Is there a complete gap above band 1 of an oblique lattice with plane group p1?

An atom in the infinite continuum has H = −∇² + V with

V = −1.5 sin x − sin y + sin(x − y).

The coordinates are the phases bᵢ·r of the cell's reciprocal basis, so ∇² = ∂x² + 0.5∂x∂y + 2∂y², with energies in units of ħ²b₁²/2m. Reciprocal vectors G = (h, j) have integer entries, and |G|² = h² + 0.5hj + 2j². Bound Δ = min E₂(k) − max E₁(k), over the whole Brillouin zone of the primitive cell. Γ is the point k = 0.

Bounds are rounded outwards (lower ones down, upper ones up), and squared distances are rounded up. Percentages and bounds on Δ come from the printed numbers, unless marked “before rounding” or “by slope”.

Term by term V ≥ −(1.5×1 + 1×1 + 1×1) = −3.5, and subdividing the cell proves V ≥ v = −3.05. Treated as separate oscillators (uncertified), the wells give Δ ≈ 1.8.

well at (in units of π) | per primitive cell | V | curvatures κ | quanta √(2κ) | lowest level
(0.38, 0.69) | 1 | −3.05 | 1.69, 3.43 | 1.84, 2.62 | −0.82

Symmetry and time reversal leave 1/2 of the zone, a polygon with corners (4/31, −16/31), (−4/31, 16/31), (19/31, −14/31), (12/31, 14/31) and (12/31, −17/31), where |k|² ≤ 20/31. Plane waves up to a cutoff give upper bounds. On the rest H(k) ≥ d(G) = (|G| − |k|max)² − 3.05. If every d exceeds 0.5, subtracting Σ V|G⟩⟨G|V/(d − 0.5) over them (Schur) gives a lower matrix, whose levels below 0.5 are lower bounds at every k. Where a coarse search puts the edges, the two matrices give:

G² up to | waves | least d | E₁ at (1/2, −1/2) | E₂ at (0, 1/2)
5 | 13 | (√7 − 0.803)² − 3.05 ≈ 0.3 | ≤ −0.96, no lower bound | ≤ 0.28, no lower bound
10 | 27 | (√12.5 − 0.803)² − 3.05 ≈ 4.4 | [−1.0271, −1.0225] | [0.1973, 0.1998]
20.5 | 51 | (√22.5 − 0.803)² − 3.05 ≈ 12.5 | [−1.02498, −1.02487] | [0.19828, 0.19831]

With 51 waves, the symmetry points and corners show that Δ ≤ 0.2 + 1.03 = 1.23:

k | levels for V = 0 | E₁ | E₂
Γ | 0, 1 (×2) | [−1.14, −1.13] | [0.38, 0.39]
(1/2, 0) | 1/4 (×2) | [−1.13, −1.12] | [0.23, 0.24]
(0, 1/2) | 1/2 (×2) | [−1.03, −1.02] | [0.19, 0.20]
(1/2, −1/2) | 5/8 (×2) | [−1.03, −1.02] | [0.23, 0.24]
(4/31, −16/31) | 16/31 (×2) | [−1.03, −1.02] | [0.20, 0.21]
(19/31, −14/31) | 20/31 (×3) | [−1.03, −1.02] | [0.23, 0.24]

In between, use that H(k) − |k|² is affine in k. Cut the domain into six cells and freeze the lowest state of each centre. Its energy is at least E₁ and convex in k, so the corners prove E₁ ≤ −0.71:

corners | top Ritz value there
(0, 0), (−4/31, 16/31), (12/31, 14/31) | −0.94, −0.90, −0.87
(4/31, −16/31), (0, 0), (8/31, −1/31) | −0.79, −1.09, −1.07
(4/31, −16/31), (19/31, −14/31), (8/31, −1/31) | −0.87, −0.92, −0.97
(4/31, −16/31), (19/31, −14/31), (12/31, −17/31) | −0.96, −0.95, −1.02
(8/31, −1/31), (0, 0), (12/31, 14/31) | −1.09, −1.05, −0.78
(8/31, −1/31), (19/31, −14/31), (12/31, 14/31) | −1.10, −0.73, −0.71

For E₂, cut the domain afresh, and in each cell add to the lower matrix a large multiple of the projector on the centre's lowest state. That has rank one, so the least eigenvalue μ is still at most E₂. For any point c, μ − |k − c|² is concave in k, so its least value at the corners bounds the whole cell. With rounded entries this gives E₂ ≥ −0.39:

corners | μ there | c | squared distance to c | least difference
(0, 0), (−4/31, 16/31), (12/31, 14/31) | 0.33, 0.13, 0.13 | (0.13, 0.36) | 0.30, 0.10, 0.10 | 0.03
(4/31, −16/31), (0, 0), (8/31, −1/31) | 0.00, 0.38, 0.27 | (0.16, −0.4) | 0.03, 0.32, 0.30 | −0.03
(4/31, −16/31), (19/31, −14/31), (8/31, −1/31) | 0.08, 0.21, 0.29 | (0.19, −0.38) | 0.05, 0.18, 0.26 | 0.03
(4/31, −16/31), (19/31, −14/31), (12/31, −17/31) | 0.19, 0.20, 0.22 | (0.36, −0.49) | 0.06, 0.08, 0.01 | 0.12
(8/31, −1/31), (0, 0), (12/31, 14/31) | 0.30, 0.32, 0.03 | (0.28, 0.33) | 0.27, 0.35, 0.05 | −0.03
(8/31, −1/31), (19/31, −14/31), (12/31, 14/31) | 0.27, 0.03, 0.00 | (0.5, 0.01) | 0.07, 0.42, 0.38 | −0.39

Conversely, E₁ ≥ −1.02498 at (1/2, −1/2) and E₂ ≤ 0.19831 at (0, 1/2), so Δ ≤ 1.22329. The slack is the distance to that, as a share of its size. Now bisect the worst cell repeatedly, each half keeping its parent's bound if that is better. Here the corner values and distances aren't rounded. For comparison, the last column uses only that √(E + 3.05) has slope at most 1 in k, with at least as many cells.

cells | max E₁ ≤ | min E₂ ≥ | Δ ≥ | slack | time | Δ ≥, by slope
3 + 3 | −0.39 | −0.63 | −0.24 | 120% | 15 ms | −4.64
6 + 6 | −0.71 | −0.38 | 0.33 | 73% | 46 ms | −2.79
24 + 24 | −0.95 | 0.15 | 1.10 | 10% | 0.2 s | −0.31
100 + 100 | −1.0214 | 0.1982 | 1.2196 | 0.30% | 0.8 s | 0.56
400 + 100 | −1.02487 | 0.19821 | 1.22308 | 0.017% | 1.7 s | 0.95

So 1.22308 ≤ Δ ≤ 1.22329, and the gap is complete. Before rounding, the cutoff's uncertainty in the two levels behind the upper bound makes up 60% of this interval. Discarding the cells whose bounds rule them out puts the maximum within 0.26 of (1/2, −1/2) and the minimum within 0.064 of (0, 1/2), up to symmetry, so the gap is indirect. The oscillator estimate is about 1.5 times the gap.

The same proof at other depths gives:

V scaled by | max E₁ | min E₂ | Δ
0.25 | [0.33, 0.34] | [0.38, 0.39] | [0.04, 0.06]
0.5 | [−0.08, −0.07] | [0.43, 0.44] | [0.50, 0.52]
0.75 | [−0.54, −0.53] | [0.36, 0.37] | [0.89, 0.91]
1 | [−1.02498, −1.02487] | [0.19821, 0.19831] | [1.22308, 1.22329]